The magnetization curve of the spin-(½, 1, ½) Heisenberg ladder with decorated rungs

Each cell n ∈ ℤ has spins aₙ, bₙ and cₙ of lengths ½, 1 and ½ (ħ = 1), and

H = H₀ − h Sᶻ_total, with H₀ = Σₙ [aₙ·aₙ₊₁ + cₙ·cₙ₊₁ + 0.5 (aₙ·bₙ + bₙ·cₙ)].

Bound M, the ground state's Sᶻ per cell, for h ≥ 0.

Bounds on energies, M and h are rounded outwards (lower ones down, upper ones up). Widths come from the printed bounds.

Let e(h) be the ground-state energy per cell. At h = 2, the translates of

K = a₂·a₃ + c₁·c₂ + 0.5 a₂·b₂ + 0.5 b₂·c₂ − 1.25 aᶻ₂ − 0.75 aᶻ₃ − 2 bᶻ₂ − 0.75 cᶻ₁ − 1.25 cᶻ₂

add up to H. The lowest sectors of K begin at −2.139 for total Sᶻ = 0 (14 states), −3.565 for 1 (11), −3.323 for 2 (5) and −3 for 3 (1). So e(2) ≥ −3.565.

Below, L ≤ e comes in the same way from clusters of up to ten spins, with optimized weights. These are separate certificates, which are not printed, and L(2) = −3.33 improves on the bound from K. A matrix-product state with ⟨H₀⟩ ≤ ε and magnetization m (both rounded safely) gives e ≤ U = ε − hm, rounded up. Reversing all spins shows that M ≥ 0 for h > 0. A ground state at h is a trial state at h′, so (h′ − h)M ≤ U(h) − L(h′), and the best h′ on each side gives the last column. A cluster certificate proves M = 2 for h > 2.619.

h | ε | m | U | L | proved M
0 | −1.3936 | 0 | −1.3936 | −1.467 | within ±0.49
0.25 | −1.343 | 0.369 | −1.4352 | −1.515 | 0 to 0.88
0.5 | −1.2231 | 0.6965 | −1.5713 | −1.665 | 0.22 to 1.10
0.75 | −1.097 | 0.9017 | −1.7732 | −1.874 | 0.51 to 1.21
1 | −0.9879 | 1.0277 | −2.0156 | −2.118 | 0.70 to 1.31
1.25 | −0.8785 | 1.1253 | −2.2851 | −2.39 | 0.82 to 1.40
1.5 | −0.7545 | 1.2155 | −2.5777 | −2.679 | 0.93 to 1.46
1.75 | −0.6015 | 1.3095 | −2.8931 | −2.992 | 1.03 to 1.53
2 | −0.4 | 1.4168 | −3.2336 | −3.33 | 1.12 to 1.61
2.25 | −0.1101 | 1.5528 | −3.6039 | −3.683 | 1.23 to 1.74
2.5 | 0.4105 | 1.7707 | −4.0162 | −4.037 | 1.37 to 1.94
2.75 | 1 | 2 | −4.5 | −4.5 | 2

The trial magnetization rises at every step of this grid until it saturates.

At h = 1.25, the rows 0.5 and 2 give (−1.665 + 2.2851)/0.75 ≤ M ≤ (−2.2851 + 3.33)/0.75. That interval depends on the cluster (a run of sites in the order a₁, b₁, c₁, a₂, …) as follows. The row c₁…a₃ beats the −3.565 of K on the same cluster, because K has simple weights in place of the optimal ones.

best of up to three clusters of each length, by the sum of both L | L(0.5) | L(2) | M(1.25) | width, as a part of saturation | time
c₁…a₃ | −2.102 | −3.564 | 0.24 to 1.71 | 74% | 0.06 s
a₁…c₂ | −2.057 | −3.557 | 0.30 to 1.70 | 70% | 0.08 s
a₁…a₃ | −1.865 | −3.467 | 0.56 to 1.58 | 51% | 0.2 s
c₁…a₄ | −1.692 | −3.378 | 0.79 to 1.46 | 34% | 0.3 s
a₁…c₃ | −1.682 | −3.374 | 0.80 to 1.46 | 33% | 1 s
first table (up to 10 spins) | −1.665 | −3.33 | 0.82 to 1.40 | 29% | 2 s

The rounded table can't prove an exactly flat plateau, but it limits how wide one can be. A state of magnetization M has ⟨H₀⟩ ≥ L + hM for every row of the first table. To be a ground state it must lie at or below every trial energy, which is possible only between the fields listed here for chosen values of M.

M | ⟨H₀⟩ ≥ | lowest h | highest h
0 | −1.467 | 0 | (−1.343 + 1.467)/0.369 ≤ 0.34
1 | −1.118 | (−1.118 + 1.343)/(1 − 0.369) ≥ 0.35 | (−0.6015 + 1.118)/(1.3095 − 1) ≤ 1.67